Bounds on the spread of a 5σ hole in HAlO

HAlO is linear, in the order H–Al–O along z. It has Al–H = 1.57 Å and Al–O = 1.60 Å. Ĥ is the Coulomb Hamiltonian of 10 electrons (12 more are frozen) in 9 orbitals: 5σ² 6σ² 7σ² 2π⁴ of Hartree–Fock (RHF) in cc-pVDZ, and the span of their 4 most occupied MP2 natural virtuals. Its rounded integrals define a finite-basis problem, not the continuum one. Energies are in eV, with totals counted from E(RHF) = −317.315 Eh. The Fock levels are 5σ −31.62 (85% on O), 6σ −15.36 (51% on H), 7σ −12.10 (75% on O), 2π −10.80 (86% on O), 3π 13.70, 8σ 13.71 (61% on Al) and 9σ 33.48. Percentages are uncertified weights of orbitals on atoms and, below, of vectors in excitations i → a of the RHF determinant (only the largest are listed).

ψ is the lowest of 1436 ¹A₁ states (in C₂v). An electron is suddenly removed from 5σ. Bound the probability F(t) that the ion is left less than t above ψ, from k Lanczos steps on the normalized hole state. Their diagonal and off-diagonal elements a_k and b_k are fixed by its first 2k energy moments (ψ comes from an untimed, verified diagonalization). Bounds are rounded outwards. Widths are taken from the printed bounds; other table entries, intermediate steps and diagnostics use unrounded values.

The 5σ spin orbital has occupation 0.9928, and its hole spreads over 2308 ²A₁ states with mean a₁ = 32.711, against Koopmans' 31.62. The variance, b₁² = 10.944², is 48% 5σ 2π → 3π, 18% 5σ 7σ → 8σ and 8.7% 5σ² → 9σ. By Cantelli, F(21) ≤ 10.944²/(10.944² + 11.711²) ≈ 0.467 and F(57) ≥ 24.289²/(10.944² + 24.289²) ≈ 0.831.

With a₂ = 65.012 and b₂ = 20.480, the orthonormal polynomials at t = 39 are p₁ = 6.289/10.944 = 0.5747 and p₂ = (−26.012×0.5747 − 10.944)/20.480 = −1.2643. So a line at 39 can hold at most 1/(1 + 0.5747² + 1.2643²) ≈ 0.342. It does so when the Lanczos matrix is extended to 3×3 with the diagonal element 39 − 20.480×0.5747/(−1.2643) ≈ 48.3, which gives the rounded weights 0.6226 at 26.5, 0.3414 at 39 and 0.0360 at 80.5. By the Chebyshev–Markov–Stieltjes inequalities, its weight below t, without and with that line, encloses the true one: F(39) is in [0.622, 0.965]. No gap is needed.

The chain goes on with (a, b) = (85.0, 33.8), (85.9, 48.2), …, and 32 steps take 180 ms. The table bounds F(t), and its last row the most that any cell of a fine partition of the energy axis can hold:
t | k = 1 | k = 2 | k = 4 | k = 8 | k = 16 | k = 32
21 | [0, 0.467] | [0, 0.191] | [0, 0.056] | [0, 0.037] | [0.001, 0.008] | [0.001, 0.003]
27 | [0, 0.787] | [0, 0.685] | [0, 0.592] | [0.001, 0.438] | [0.013, 0.339] | [0.121, 0.169]
30 | [0, 0.943] | [0.002, 0.934] | [0.107, 0.892] | [0.208, 0.877] | [0.271, 0.869] | [0.630, 0.854]
33 | [0, 1] | [0.202, 0.954] | [0.490, 0.910] | [0.656, 0.886] | [0.768, 0.875] | [0.840, 0.863]
36 | [0.082, 1] | [0.462, 0.960] | [0.658, 0.922] | [0.767, 0.894] | [0.835, 0.879] | [0.856, 0.871]
39 | [0.248, 1] | [0.622, 0.965] | [0.733, 0.934] | [0.807, 0.904] | [0.853, 0.883] | [0.865, 0.873]
45 | [0.557, 1] | [0.770, 0.974] | [0.803, 0.958] | [0.841, 0.928] | [0.866, 0.897] | [0.870, 0.891]
57 | [0.831, 1] | [0.866, 0.994] | [0.878, 0.989] | [0.890, 0.982] | [0.906, 0.975] | [0.933, 0.969]
any one line | ≤ 1 | ≤ 0.94 | ≤ 0.87 | ≤ 0.85 | ≤ 0.75 | ≤ 0.70

Diagonalization (uncertified) finds the main lines 0.063 at 25.41 (42% 2π² → 8σ), 0.062 at 25.88 (24% 6σ 2π → 3π), 0.20 at 29.11 (41% 6σ 7σ → 8σ) and 0.46 at 29.68 (45% 5σ hole). The widest interval left, at t = 30, is 0.32 eV from the line at 29.68. No line has half the weight, but 32 steps do not prove it.

For each hole, the same bounds on F at a window's two ends bound the weight in it:
hole | occupation | a₁ | b₁ | k | heaviest Ritz line | window | weight in it
5σ | 0.993 | 32.71 | 10.94 | 32 | 0.688 at 29.44 | 27 to 31 | [0.640, 0.735]
6σ | 0.998 | 15.36 | 3.55 | 32 | 0.975 at 14.93 | 13 to 17 | [0.974, 0.976]
7σ | 0.983 | 13.39 | 9.42 | 32 | 0.900 at 10.66 | 9 to 13 | [0.899, 0.901]
2π | 0.977 | 12.29 | 9.19 | 32 | 0.916 at 9.76 | 8 to 12 | [0.915, 0.916]